The ground-state spin of Fe₁₅ as a ring of 15 with third-neighbour bonds

All 15 sites are Fe³⁺ (s = 5/2). H = Σ J Sᵢ·Sⱼ over 30 bonds (model values, cm⁻¹):
J = 20 on 1–4, 1–13, 2–5, 2–14, 3–6, 3–15, 4–7, 5–8, 6–9, 7–10, 8–11, 9–12, 10–13, 11–14, 12–15
J = 10 on 1–2, 1–15, 2–3, 3–4, 4–5, 5–6, 6–7, 7–8, 8–9, 9–10, 10–11, 11–12, 12–13, 13–14, 14–15
Without diagonalizing, which total spin from 1/2 to 75/2 has the least energy E(S)? M is the total Sᶻ.

Bounds, including those in the coupled state's steps, are rounded outwards (lower ones down, upper ones up). Differences and the percentage come from the printed bounds.

Lieb–Mattis fails on the loop 1–4–7–10–13–1, with its 5 antiferromagnetic bonds. A best collinear state turns 2, 4, 6, 8, 10, 12, 14 down and frustrates 1–13, 1–15, 2–14, 3–15, for an energy −2812.5 + 2×437.5 = −1937.5 and |M| = 5/2.

S(A) sums the spins on the sites A, and a ⊗ b → c gives the sizes of two spins and of their sum. In a coupled state Sᵢ acts as gᵢS(A) (projection theorem), with g = 1 at first. Joining A to B adds the energy K times the product S(A)·S(B), where K = Σ J gᵢgⱼ over the bonds between them:
  Align S(1,3,5) to 15/2: g = 1/3.
  Align S(2,13,15) to 15/2: g = 1/3.
  Align S(6,8,10,12) to 10: g = 1/4.
  Align S(7,9,11) to 15/2: g = 1/3.
  S(1,3,5) with S₄, 15/2 ⊗ 5/2 → 5: product (30 − 63.75 − 8.75)/2 = −21.25, K = 20×(1/3) + 2×10×(1/3) = 40/3, energy −850/3; g scales by (63.75 − 21.25)/30 = 17/12 and −5/12.
  S(2,13,15) with S₁₄, 15/2 ⊗ 5/2 → 5: product (30 − 63.75 − 8.75)/2 = −21.25, K = 20×(1/3) + 2×10×(1/3) = 40/3, energy −850/3; g scales by (63.75 − 21.25)/30 = 17/12 and −5/12.
  S(1,3,4,5) with S(2,13,14,15), 5 ⊗ 5 → 3: product (12 − 30 − 30)/2 = −24, K = 3×10×(17/36)×(17/36) + 3×20×(17/36)×(17/36) = 1445/72, energy −1445/3; g scales by 1/2 and 1/2.
  S(1…5,13,14,15) with S(7,9,11), 3 ⊗ 15/2 → 21/2: product (120.75 − 12 − 63.75)/2 = 22.5, K = 2×20×(−5/24)×(1/3) = −25/9, energy −62.5; g scales by (12 + 22.5)/120.75 = 2/7 and 5/7.
  S(1…5,7,9,11,13,14,15) with S(6,8,10,12), 21/2 ⊗ 10 → 1/2: product (0.75 − 120.75 − 110)/2 = −115, K = 4×20×(17/252)×(1/4) + 2×10×(17/252)×(1/4) + 6×10×(5/21)×(1/4) + 4×20×(5/21)×(1/4) = 2525/252, energy < −1152.28.
So min E ≤ −2×850/3 − 1445/3 − 62.5 − 1152.28 < −2263.1, with S = 1/2. A matrix-product state certifies E(1/2) ≤ −2683.9. Any sector with a lower bound above that is out.

Split H − 120M into solvable pieces and their symmetry images, whose minima add up to a lower bound. M′ is a piece's own M:
  10 S₁·S₄ − 20M′ is least at 5/2 ⊗ 5/2 → 1: 10×(−7.75) − 20×1 = −97.5 [15 images]
  5 S(1,3)·S(4,15) − 20M′ is least at 5 ⊗ 5 → 3: 5×(−24) − 20×3 = −180 [15 images]
Bonds in several pieces get their full J: 2×5 = 10 on 1–2; 10 + 2×5 = 20 on 1–4 (and bonds equivalent by symmetry). The pieces' fields total 6×20 = 120 on every site. The sum is −15×97.5 − 15×180 = −4162.5, so at M = S, E(S) ≥ −4162.5 + 120S. That reaches −2683.9 at S ≈ 12.32, and excludes S ≥ 25/2.

A moment bound minimizes ⟨H⟩ requiring only ⟨O†O⟩ ≥ 0 for spin polynomials O of a given degree (at degree 3, scalars and vectors on connected sites), and that S² acts as S(S+1) in the moments used. Optimality adds two facts about a sector's lowest state: ⟨[H, Sᵢ·Sⱼ×Sₖ]⟩ = 0, and ⟨[O, [H, O]]⟩ ≥ 0 for O = Σ c Sᵢ·Sⱼ. Certified bounds on E(S) (costs are for S = 1/2), with a dash where one wasn't run:
S | multiplets | degree 1 (7 moments, <0.1 s) ≥ | degree 2 (231, 0.4 s) ≥ | + optimality (231, 0.7 s) ≥ | + degree 3 (1887, 15 s) ≥ | trial ≤
1/2 | 6.1×10⁸ | −3404.7 | −2718.6 | −2709.5 | −2689.4 | −2683.9
3/2 | 1.2×10⁹ | −3393.5 | −2707.7 | −2698.6 | −2679.2 | −2665.4
5/2 | 1.7×10⁹ | −3374.9 | −2689.2 | −2680.1 | – | –
7/2 | 2.1×10⁹ | −3348.8 | −2663.1 | – | – | –
9/2 | 2.3×10⁹ | −3315.2 | −2629.4 | – | – | –
11/2 | 2.5×10⁹ | −3274.2 | −2588.0 | – | – | –
13/2 | 2.5×10⁹ | −3225.7 | −2538.8 | – | – | –
15/2 | 2.5×10⁹ | −3169.7 | −2482.0 | – | – | –
17/2 | 2.3×10⁹ | −3106.3 | −2417.5 | – | – | –
19/2 | 2.1×10⁹ | −3035.4 | −2345.2 | – | – | –
21/2 | 1.8×10⁹ | −2957.0 | −2265.2 | – | – | –
23/2 | 1.5×10⁹ | −2871.2 | −2177.4 | – | – | –
The spins not listed are already excluded.

Degree 1 removes none; degree 2 removes S = 7/2 to 23/2; optimality removes S = 5/2; degree 3 removes S = 3/2. E(1/2) is enclosed to 5.5 cm⁻¹ (0.20% of 2683.9). So the ground state has S = 1/2, and not the collinear 5/2. The lowest level of another spin lies between −2680.1 + 2683.9 = 3.8 and −2665.4 + 2689.4 = 24 cm⁻¹ higher.

Uncertified, symmetrized ⟨Sᵢ·Sⱼ⟩ at S = 1/2 in the last relaxation (trial state in brackets), for one bond of each symmetry class: −6.39 (−6.42) on 1–2, −5.77 (−5.74) on 1–4.